19 + 2 unequal charges on the sphere S² with the Riesz repulsion 1/r²

21 classical particles lie on the unit sphere in ℝ³: 19 of kind A with charge q = 1 and 2 of kind B with charge q = 6. A pair at chord distance r has the energy qq′ times 1/r². Enclose the lowest total energy E₀.

Bounds are rounded outwards (lower ones down, upper ones up). Unless stated otherwise, gaps come from the printed bounds, and shares of the gap are rounded so that they add up.

With t = x·y = 1 − r²/2, two unit charges have f(t) = 1/(2 − 2t). The zonal polynomials of S² are P₁ = t, P₂ = (3t² − 1)/2, P₃ = (5t³ − 3t)/2, P₄ = (35t⁴ − 30t² + 3)/8, … By the addition theorem, Σ_ij z_i z_j P_k(t_ij) ≥ 0 for any weights z.

First take z = q. Then any h = Σ c_k P_k ≤ f with c₁, c₂, … ≥ 0 gives E₀ ≥ [961c₀ − 91h(1)]/2, as Σq = 31 and Σq² = 91. That is the Delsarte–Yudin problem for M = 961/91 ≈ 10.56 equal particles. If their low multipoles vanished, a particle's partners would have Σ t^j = M⟨t^j⟩ − 1, with the uniform average ⟨t^j⟩, that is −1, 2.5201, −1, 1.1121, −1, … The best h of degree m touches f at the nodes t of their Gauss or Radau rule, with weights w, and proves 45.5 Σ w f. The table uses the unrounded t and w.
m | t (w) | f(t) | lower bound
1 | −0.105 (9.56) | 0.4527 | 196.9
2 | −1 (2.29), 0.178 (7.27) | 0.2500, 0.6080 | 227.1
3 | −0.657 (4.33), 0.352 (5.23) | 0.3017, 0.7722 | 243.2
4 | −1 (0.72), −0.515 (4.12), 0.389 (4.73) | 0.2500, 0.3301, 0.8177 | 245.8

A single h touches f at the same t for all pairs, whatever their charges. Instead give pairs of the kinds a and b their own h_ab = c_ab + Σ G_k[a, b] P_k ≤ f. If the matrices G_k are positive semidefinite, each multipole term T_k = ½ Σ_ij q_i q_j G_k[a_i, a_j] P_k(t_ij) is nonnegative, and E is a constant plus Σ_pairs qq′(f − h_ab) + Σ T_k. A certificate of degree 4, checked in interval arithmetic, is
h_AA = 0.8279 + 1.176 P₁ + 0.972 P₂ + 0.634 P₃ + 0.26 P₄
h_AB = 0.7256 + 0.815 P₁ + 0.496 P₂ + 0.206 P₃ + 0.045 P₄
h_BB = 0.6199 + 0.565 P₁ + 0.254 P₂ + 0.067 P₃ + 0.008 P₄
The G_k pass an exact positivity test, with determinants 0.00022, 0.00087, 4.2×10⁻⁵, 5.5×10⁻⁵. The constant is qq′c_ab for each pair, less ½q² Σ_k G_k[a, a] for each particle:
E₀ ≥ 171 × 0.8279 + 228 × 0.7256 + 36 × 0.6199 − 9.5 × 3.042 − 36 × 0.894 = 268.2411.

Semidefinite programs give the best certificates. The middle columns are the dual optimum's nearest shell with at least 0.05 partners, as t (partners), and are uncertified.
degree | A around A | A around B | B around B | lower bound | seconds
1 | 0.018 (18) | −0.15 (19) | −0.347 (1) | 199.4 | 0.08
2 | 0.342 (13.87) | 0.105 (14.06) | −0.216 (1) | 233.8 | 0.1
4 | 0.652 (7.08) | 0.284 (11.58) | −0.277 (0.1) | 268.5 | 0.2
6 | 0.725 (4.9) | 0.413 (8.34) | −0.603 (0.38) | 278.74 | 0.3
8 | 0.736 (4.49) | 0.449 (7.32) | −0.923 (1) | 280.175 | 0.4
13 | 0.74 (4.39) | 0.445 (7.31) | −0.929 (0.98) | 280.310 | 0.7
22 | 0.74 (4.39) | 0.445 (7.33) | −0.927 (0.98) | 280.316 | 1.4

The best of 800 numerical descents (point group C2v) has its nearest pairs in these ranges (up to four in a row).
pairs | t (partners) | energy of all such pairs
A around A | 0.79 to 0.71 (4.21), 0.54 (0.21), 0.32 to 0.08 (4.95), 0.02 (0.42) | 138.8001
A around B | 0.48 to 0.36 (8), −0.14 (2), −0.21 to −0.22 (4), −0.7 to −0.75 (4) | 130.4633
B around B | −0.54 (1) | 11.6703
So 280.316 ≤ E₀ ≤ 280.934. Relative to the upper bound, the gap is 13% with a single h of degree 4, and with matrices 29% at degree 1, 17% at 2, 4.4% at 4, 0.78% at 6, 0.27% at 8, 0.22% at 13 and 0.22% at 22.

From unrounded values, the last gap comes from f − h on AA pairs (30%), f − h on AB pairs (24%), T₅ (10%), T₃ (8%) and other terms, each no larger (28% in all). In the degree-22 certificate, the top eigenvectors of G₁, G₂, …, times the charges, weight a B 3.73, 2.63, 1.53, 0.43, −0.47, −1.3, −1.67 times as much as an A, against the charge ratio 6.